Sharing the kinetic energy among the terms of the Cornell potential for bottomonium

In the continuum in three dimensions, H = −0.2∇² + V(r), in GeV and GeV⁻¹, for two quarks of mass 5, with V(r) = −0.6/r + 0.15r. Bound the lowest level E for ℓ = 0, ℓ = 1 and ℓ = 3 by splitting H into two one-term problems. Errors, in brackets, are relative to the kinetic energy.

Bounds are rounded outwards (lower ones down, upper ones up), and the scaled levels ε are rounded down. Errors come from the printed numbers.

Give each term a share x of T = −0.2∇². The lowest level of a sum is at least the sum of the lowest levels, which by scaling are 1.8ε/x for −0.6/r and 0.2·0.75^(2/3) x^(1/3) ε for 0.15r. Each ε is the level for coefficients of unit size. It depends on λ, where the centrifugal term is (λ² − ¼)/r². For −1/r, ε = −1/(1 + 2λ)². Validated node counts bound ε from below in the other cases. The best shares make ⟨T⟩ equal in the pieces' own ground states. Next, λ²/r² can have its own shares y, so that a piece's kinetic part is proportional to x(−d²/dr² − 1/(4r²)) + yλ²/r², and its own λ is λ√(y/x). The best y make the pieces agree on ⟨1/r²⟩ too. Moments are uncertified, as is a piece's slack, which is its energy in the true state minus its lowest level. Errors are measured from the middle of the true level's interval.

For ℓ = 0, λ = 0.5, and the true level has −0.311800 < E < −0.311799, ⟨T⟩ ≈ 0.571 and ⟨1/r²⟩ ≈ 5.50. With ε = −0.25 and 2.3381, equal shares give −0.9000 + 0.3064, or E ≥ −0.594 (49%), and ⟨T⟩ ≈ 1.80 and 0.204. Shares 0.892 and 0.108 give −0.50448 + 0.18383, or E ≥ −0.3207 (1.6%), with ⟨T⟩ ≈ 0.566 and 0.567, and ⟨1/r²⟩ ≈ 5.66 and 4.09. With both kinds of share:
term | x | y | own λ | ε | level | ⟨1/r²⟩ | share of slack
−0.6/r | 0.84 | 0.9424 | 0.52960 | −0.235833 | −0.50536 | 5.52 | 21%
0.15r | 0.16 | 0.0576 | 0.30000 | 2.10761 | 0.18890 | 5.52 | 79%
This sums to E ≥ −0.3165 (0.82%), so y removes 47% of the error. The radial function exp(−½r/b) has ⟨H⟩ ≈ 0.05/b² − 0.3/b + 0.45b. At b = 0.295 that is 0.57455 − 1.01695 + 0.13275, so E ≤ −0.3096 (0.39%). The radial function exp(−½(r/b)^1.1) has ⟨H⟩ ≈ 0.0705863/b² − 0.3558225/b + 0.3680981b. At b = 0.352 that is 0.569685 − 1.010859 + 0.129571, so E ≤ −0.31160 (0.035%).

For ℓ = 1, λ = 1.5, and the true level has 0.228163 < E < 0.228164, ⟨T⟩ ≈ 0.331 and ⟨1/r²⟩ ≈ 0.510. With ε = −0.0625 and 3.36125, equal shares give −0.2250 + 0.4404, or E ≥ 0.215 (4.0%), and ⟨T⟩ ≈ 0.450 and 0.294. Shares 0.583 and 0.417 give −0.19297 + 0.41459, or E ≥ 0.2216 (2.0%), with ⟨T⟩ ≈ 0.331 and 0.331, and ⟨1/r²⟩ ≈ 0.552 and 0.465. With both kinds of share:
term | x | y | own λ | ε | level | ⟨1/r²⟩
−0.6/r | 0.39 | 0.662 | 1.9543 | −0.041504 | −0.19156 | 0.512
0.15r | 0.61 | 0.338 | 1.1166 | 2.98959 | 0.41859 | 0.513
This sums to E ≥ 0.2270 (0.35%), so y removes 82% of the error. The radial function r exp(−½(r/b)^1.3) has ⟨H⟩ ≈ 0.1523457/b² − 0.2599003/b + 0.413372b. At b = 0.678 that is 0.331414 − 0.383334 + 0.280266, so E ≤ 0.22835 (0.056%).

For ℓ = 3, λ = 3.5, and the true level has 0.6497590 < E < 0.6497591, ⟨T⟩ ≈ 0.347 and ⟨1/r²⟩ ≈ 0.116. With ε = −0.015625 and 5.05092, equal shares give −0.0563 + 0.6619, or E ≥ 0.605 (13%), and ⟨T⟩ ≈ 0.113 and 0.441. Shares 0.285 and 0.715 give −0.09868 + 0.74566, or E ≥ 0.6469 (0.82%), with ⟨T⟩ ≈ 0.346 and 0.348, and ⟨1/r²⟩ ≈ 0.124 and 0.114. With both kinds of share:
term | x | y | own λ | ε | level | ⟨1/r²⟩
−0.6/r | 0.13 | 0.315 | 5.4482 | −0.00706597 | −0.097837 | 0.116
0.15r | 0.87 | 0.685 | 3.1057 | 4.7425 | 0.747454 | 0.116
This sums to E ≥ 0.64961 (0.043%), so y removes 95% of the error. The radial function r³ exp(−½(r/b)^1.6) has ⟨H⟩ ≈ 0.4599148/b² − 0.2245814/b + 0.4324618b. At b = 1.15 that is 0.3477617 − 0.1952882 + 0.4973311, so E ≤ 0.649805 (0.013%).